Building Bazley's bound for ¹A₁, ³A₁ and ³E in HeH₃³⁺ (regular tetrahedron, R = 1.5 bohr)

Two electrons move in the continuum around fixed nuclei: He, H(1), H(2) and H(3) form a regular tetrahedron of edge R, where R = 1.5. In atomic units Ĥ = h₁ + h₂ + 1/r₁₂, with h = −∇²/2 − 2/r_He − 1/r_H(1) − 1/r_H(2) − 1/r_H(3). Energies omit the nuclear repulsion, 3·1/1.5 + 3·2/1.5 = 6. The point group is C3v, with He at (0, 0, 0.73), H(1) at (0.87, 0, −0.49), H(2) at (−0.43, 0.75, −0.49) and H(3) at (−0.43, −0.75, −0.49). In each of the sectors ¹A₁ (totally symmetric), ³A₁ and ³E (transforming like x), the levels are E₀ ≤ E₁ ≤ …, with each multiplet counted once. Which configurations carry the lower bound on E₀?

Bounds are rounded outwards (lower ones down, upper ones up). Gaps and percentages come from the printed numbers.

The states of h below −0.63 are counted by the eigenvalues above 1 of its Birman–Schwinger kernel. Expanding that in 2024 Sturmians, with a bound on the rest, shows that eigenvalue number 30 is at most 0.942, so there are only 29: 10×a₁ + 9×e + a₂. Gaussian orbitals |i⟩ approximate those, and 3×a₁ + 2×e more, marked °, allow for correlation. Bounds on their residuals prove h ≥ Σ eᵢ|i⟩⟨i| − 0.63(1 − P), where P projects on all 36. These are the main ones used below, with their radius about the centre of charge, their mean inverse distance from each kind of centre (which shows where they sit) and their e:

orbital | √⟨r²⟩ | ⟨1/r_He⟩ | ⟨1/r_H(1)⟩ | e
1a₁ | 0.984 | 1.79 | 0.80 | −4.154
2a₁ | 1.31 | 1.10 | 0.89 | −2.852
1e | 1.52 | 0.70 | 0.83 | −2.375
3a₁ | 2.35 | 0.64 | 0.48 | −1.683
4a₁ | 2.3 | 0.56 | 0.54 | −1.425
2e | 2.2 | 0.58 | 0.54 | −1.409
5a₁ | 3.0 | 0.49 | 0.41 | −1.237
4e | 3.3 | 0.38 | 0.40 | −1.134
6a₁ | 4.4 | 0.35 | 0.29 | −0.907
9e | 5.7 | 0.24 | 0.24 | −0.669
11a₁° | 2.8 | 0.91 | 0.63 | −0.415
13a₁° | 2.6 | 1.72 | 0.62 | −0.074

Without repulsion a configuration has its bare energy, the sum of its e. A state with an electron outside P is only known to lie above −4.154 − 0.63 = −4.784, a ceiling on every bound from these orbitals. Bazley's projection restores part of the repulsion: by Cauchy–Schwarz, 1/r₁₂ is at least the operator that is (Q r₁₂ Q)⁻¹ on a set Q of configurations and 0 elsewhere, so that replacement lowers every level. A bound is set either by an eigenvalue of the matrix inside Q or by something left outside. Q starts from the lowest configuration. Each later step adds the lowest one outside if that holds the bound down, and otherwise the one that gains most at that step. The first few give a certificate: with their bare energies D on a diagonal and a rounded matrix M ≥ Q r₁₂ Q, completing squares in D + M⁻¹ − x leaves as many negative ones as there are eigenvalues below x. That is done with the exact M⁻¹ and shown rounded, without terms under 0.0005, and rounding M and x can leave it a little below the table's row for the same configurations. The conclusions use each table's last row, and not these short certificates.

¹A₁ has 13·14/2 (a₁⊗a₁) + 11·12/2 (e⊗e) + 1·2/2 (a₂⊗a₂) = 158 configurations. From above, 128 correlated Gaussians give −7.2745, which leaves 1.0335 to recover from bare (1a₁)².

added to Q | its bare energy | bound set by | E₀ ≥ | recovered
(1a₁)² | −4.154 − 4.154 = −8.308 | Q's matrix | −7.443 | 83.7%
1a₁ 3a₁ | −4.154 − 1.683 = −5.837 | Q's matrix | −7.421 | 85.8%
(2a₁)² | −2.852 − 2.852 = −5.704 | Q's matrix | −7.407 | 87.2%
(1e)² | −2.375 − 2.375 = −4.750 | Q's matrix | −7.396 | 88.2%
1a₁ 2a₁ | −4.154 − 2.852 = −7.006 | Q's matrix | −7.388 | 89.0%
1a₁ 11a₁° | −4.154 − 0.415 = −4.569 | Q's matrix | −7.381 | 89.7%
1a₁ 6a₁ | −4.154 − 0.907 = −5.061 | Q's matrix | −7.370 | 90.8%
all 158 |  | Q's matrix | −7.329 | 94.7%

For the first three, with x = −7.408:

rows of M | rows of M⁻¹, to four decimals | diagonal of D + M⁻¹ − x
1.156  −0.286  −0.210 | 0.9122  0.1118  0.1072 | 0.0122
−0.286  2.233  0.105 | 0.1118  0.4629  −0.0150 | 2.0339
−0.210  0.105  1.677 | 0.1072  −0.0150  0.6107 | 2.3147

The quadratic form is about 2.315(v₃ + 0.046v₁ − 0.006v₂)² + 2.034(v₂ + 0.055v₁)² + 0.0010v₁². Outside Q nothing is below 1a₁ 2a₁ at −7.006, so E₀ ≥ −7.408, against the table's −7.407.

³A₁ has 13·12/2 (a₁⊗a₁) + 11·10/2 (e⊗e) = 133 configurations. From above, 128 correlated Gaussians give −6.3788, which leaves 0.6272 to recover from bare 1a₁ 2a₁.

added to Q | its bare energy | bound set by | E₀ ≥ | recovered
1a₁ 2a₁ | −4.154 − 2.852 = −7.006 | Q's matrix | −6.440 | 90.2%
2a₁ 3a₁ | −2.852 − 1.683 = −4.535 | Q's matrix | −6.432 | 91.5%
1a₁ 4a₁ | −4.154 − 1.425 = −5.579 | Q's matrix | −6.427 | 92.3%
2a₁ 11a₁° | −2.852 − 0.415 = −3.267 | Q's matrix | −6.424 | 92.8%
2a₁ 6a₁ | −2.852 − 0.907 = −3.759 | Q's matrix | −6.420 | 93.4%
1a₁ 5a₁ | −4.154 − 1.237 = −5.391 | Q's matrix | −6.417 | 93.9%
1a₁ 13a₁° | −4.154 − 0.074 = −4.228 | Q's matrix | −6.414 | 94.4%
all 133 |  | Q's matrix | −6.391 | 98.1%

For the first three, with x = −6.428:

rows of M | rows of M⁻¹, to four decimals | diagonal of D + M⁻¹ − x
1.765  −0.275  −0.223 | 0.5823  0.0602  0.0504 | 0.0043
−0.275  2.601  0.072 | 0.0602  0.3910  −0.0059 | 2.2840
−0.223  0.072  2.491 | 0.0504  −0.0059  0.4061 | 1.2551

The quadratic form is about 2.284(v₂ + 0.026v₁ − 0.003v₃)² + 1.255(v₃ + 0.040v₁)² + 0.0007v₁². Outside Q nothing is below 1a₁ 3a₁ at −5.837, so E₀ ≥ −6.428, against the table's −6.427.

³E has 13·11 (a₁⊗e) + 11·10/2 (e⊗e) + 11·1 (e⊗a₂) = 209 configurations. From above, 128 correlated Gaussians give −5.9271, which leaves 0.6019 to recover from bare 1a₁ 1e.

added to Q | its bare energy | bound set by | E₀ ≥ | recovered
1a₁ 1e | −4.154 − 2.375 = −6.529 | Q's matrix | −5.986 | 90.2%
1e 3a₁ | −2.375 − 1.683 = −4.058 | Q's matrix | −5.978 | 91.5%
1a₁ 4e | −4.154 − 1.134 = −5.288 | Q's matrix | −5.970 | 92.9%
2a₁ 2e | −2.852 − 1.409 = −4.261 | Q's matrix | −5.968 | 93.2%
1e 11a₁° | −2.375 − 0.415 = −2.790 | Q's matrix | −5.965 | 93.7%
1e 6a₁ | −2.375 − 0.907 = −3.282 | Q's matrix | −5.962 | 94.2%
1a₁ 9e | −4.154 − 0.669 = −4.823 | Q's matrix | −5.960 | 94.5%
all 209 |  | Q's matrix | −5.947 | 96.7%

For the first three, with x = −5.971:

rows of M | rows of M⁻¹, to four decimals | diagonal of D + M⁻¹ − x
1.840  −0.296  −0.351 | 0.5638  0.0575  0.0580 | 0.0058
−0.296  2.772  0.127 | 0.0575  0.3673  −0.0080 | 2.2803
−0.351  0.127  3.286 | 0.0580  −0.0080  0.3108 | 0.9938

The quadratic form is about 2.280(v₂ + 0.025v₁ − 0.004v₃)² + 0.994(v₃ + 0.059v₁)² + 0.0009v₁². Outside Q nothing is below 1a₁ 2e at −5.563, so E₀ ≥ −5.971, against the table's −5.970.

Taking out of the full Q every configuration with an orbital of one symmetry lowers the bounds by:

orbitals | ¹A₁ | ³A₁ | ³E
a₁ | 0.979 (to bare (1a₁)²) | 0.615 (to bare 1a₁ 2a₁) | 0.582 (to bare 1a₁ 1e)
e | 0.022 | 0.006 | 0.582 (to bare 1a₁ 1e)
a₂ | under 0.001 | unused | under 0.001

The full bounds took 35 s. In the vector that attains each (uncertified), the slack comes from the projected repulsion and from replacing h by e. Those two parts reach from the unrounded bound up to that vector's own true energy, and so need not add up to the gap to the Gaussians' upper bound. That gap is also given relative to the ionization energy (the ion's ground energy, from a separate trial function, less this level's upper bound: −4.153 + 7.274 = 3.121 for ¹A₁, −4.153 + 6.378 = 2.225 for ³A₁, −4.153 + 5.927 = 1.774 for ³E).

sector | leading weights | true − projected repulsion | ⟨h₁ + h₂⟩ − bare | gap
¹A₁ | (1a₁)² 0.962, 1a₁ 2a₁ 0.023, 1a₁ 3a₁ 0.0062 | 0.9686 − 0.9069 = 0.0617 | 0.0040 | 0.0545 (1.7%)
³A₁ | 1a₁ 2a₁ 0.991, 1a₁ 4a₁ 0.0024, 1a₁ 5a₁ 0.0015 | 0.6080 − 0.5982 = 0.0098 | 0.0036 | 0.0122 (0.55%)
³E | 1a₁ 1e 0.990, 1a₁ 4e 0.0049 | 0.5889 − 0.5680 = 0.0209 | 0.0021 | 0.0199 (1.1%)